One hole at infinite repulsion on a square with a triangular roof

Four electrons, at most one to a site, move with the hopping T for each spin, whose one-particle matrix is also called T. For this Hamiltonian H, enclose the lowest eigenvalue E₀, and compare it with the fully polarized states, for
  (a) T = −(c₁†c₂ + c₁†c₄ + c₁†c₅ + c₂†c₃ + c₂†c₅ + c₃†c₄ + h.c.)
  (b) T = −(c₁†c₂ + c₁†c₄ + 2c₁†c₅ + c₂†c₃ + 2c₂†c₅ + 2c₃†c₄ + h.c.)
  (c) T = (c₁†c₂ + 3c₁†c₄ + 3c₁†c₅ + 3c₂†c₃ + 3c₂†c₅ + c₃†c₄ + h.c.)

Bounds are rounded outwards (lower ones down, upper ones up). Percentages come from the rounded numbers as printed.

(a) Split a state by the hole's site. Each hop maps one part unitarily onto another, so by Cauchy–Schwarz the energy is at least that of one particle whose amplitudes are the parts' norms, with every hopping negative (Nagaoka). For a positive vector, the least ratio of image to vector bounds that matrix from below. The negative hoppings map (6, 6, 4, 4, 5) to (−15, −15, −10, −10, −12), so E₀ ≥ −5/2 = −2.5.

Among polarized electrons the hole moves with −T. For the hole's amplitudes x in a polarized state, xᵀ(2 − T)x = (1/2)(x₂ + 2x₃ + x₄)² + (1/2)(x₁ + x₂ + 2x₅)² + (1/4)(x₁ + 2x₂ − x₄)² + (5/4)(x₁ + x₄)², so no polarized state lies below −2.

Pair the electrons instead, in singlets (i,j) = (c†ᵢ↑c†ⱼ↓ + c†ⱼ↑c†ᵢ↓)/√2, and add up one pairing for each site of the hole:
hole | singlets | amplitude a
1 | (2,5)(3,4) | 5
2 | (1,5)(3,4) | 5
3 | (1,5)(2,4) | 2
4 | (1,3)(2,5) | 2
5 | (1,2)(3,4) | 4
A hop moves one end of a singlet, and each loop of 2k sites by which two pairings differ gives their overlap a factor (−½)ᵏ⁻¹. The hops have the overlaps 1 on 1–2, 1–4, 1–5, 2–3, 2–5; −1/2 on 3–4. So ⟨H⟩ = −2Σ |Tᵢⱼ|·overlap·aᵢaⱼ/Σ aᵢ² = −2(25 + 10 + 20 + 10 + 20 − 2)/74 = −83/37 ≤ −2.2432, and no ground state is fully polarized.

Hence −2.5 ≤ E₀ ≤ −2.2432, a gap of 11% of the trial energy's depth below the spectrum's mean (at 0). Numerically (uncertified) E₀ ≈ −2.4388, so the upper bound has 76% of the slack.

(b) The negative hoppings map (12, 12, 7, 7, 13) to (−45, −45, −26, −26, −48), so E₀ ≥ −15/4 = −3.75.

For the hole's amplitudes x in a polarized state, xᵀ(3 − T)x = (1/3)(x₂ + 3x₃ + 2x₄)² + (1/3)(2x₁ + 2x₂ + 3x₅)² + (1/12)(−x₁ + 4x₂ − 2x₄)² + (1/48)(5x₁ + 8x₄)² + (17/16)x₁², so no polarized state lies below −3.

Pair the electrons instead:
hole | singlets | amplitude a
1 | (2,5)(3,4) | 5
2 | (1,5)(3,4) | 5
3 | (1,2)(4,5) | −1
4 | (1,3)(2,5) | 2
5 | (1,2)(3,4) | 6
The hops have the overlaps 1 on 1–2, 1–4, 1–5, 2–5; −1/2 on 2–3, 3–4. So ⟨H⟩ = −2(25 + 10 + 60 + 5/2 + 60 + 2)/91 = −319/91 ≤ −3.5054, and no ground state is fully polarized.

Hence −3.75 ≤ E₀ ≤ −3.5054, a gap of 7.0% of the trial energy's depth below the spectrum's mean (at 0). Numerically E₀ ≈ −3.6792, so the upper bound has 71% of the slack.

(c) The negative hoppings map (23, 23, 14, 14, 24) to (−137, −137, −83, −83, −138), so E₀ ≥ −137/23 ≥ −5.9566.

Here −T already has only negative hoppings, so a polarized state is a ground state. The amplitudes (5, 5, 3, 3, 5) go to (−29, −29, −18, −18, −30), and ⟨H⟩ = −548/93 ≤ −5.8924.

Hence −5.9566 ≤ E₀ ≤ −5.8924, a gap of 1.1% of the trial energy's depth below the spectrum's mean (at 0). Numerically E₀ ≈ −5.8934, so the lower bound has 98% of the slack.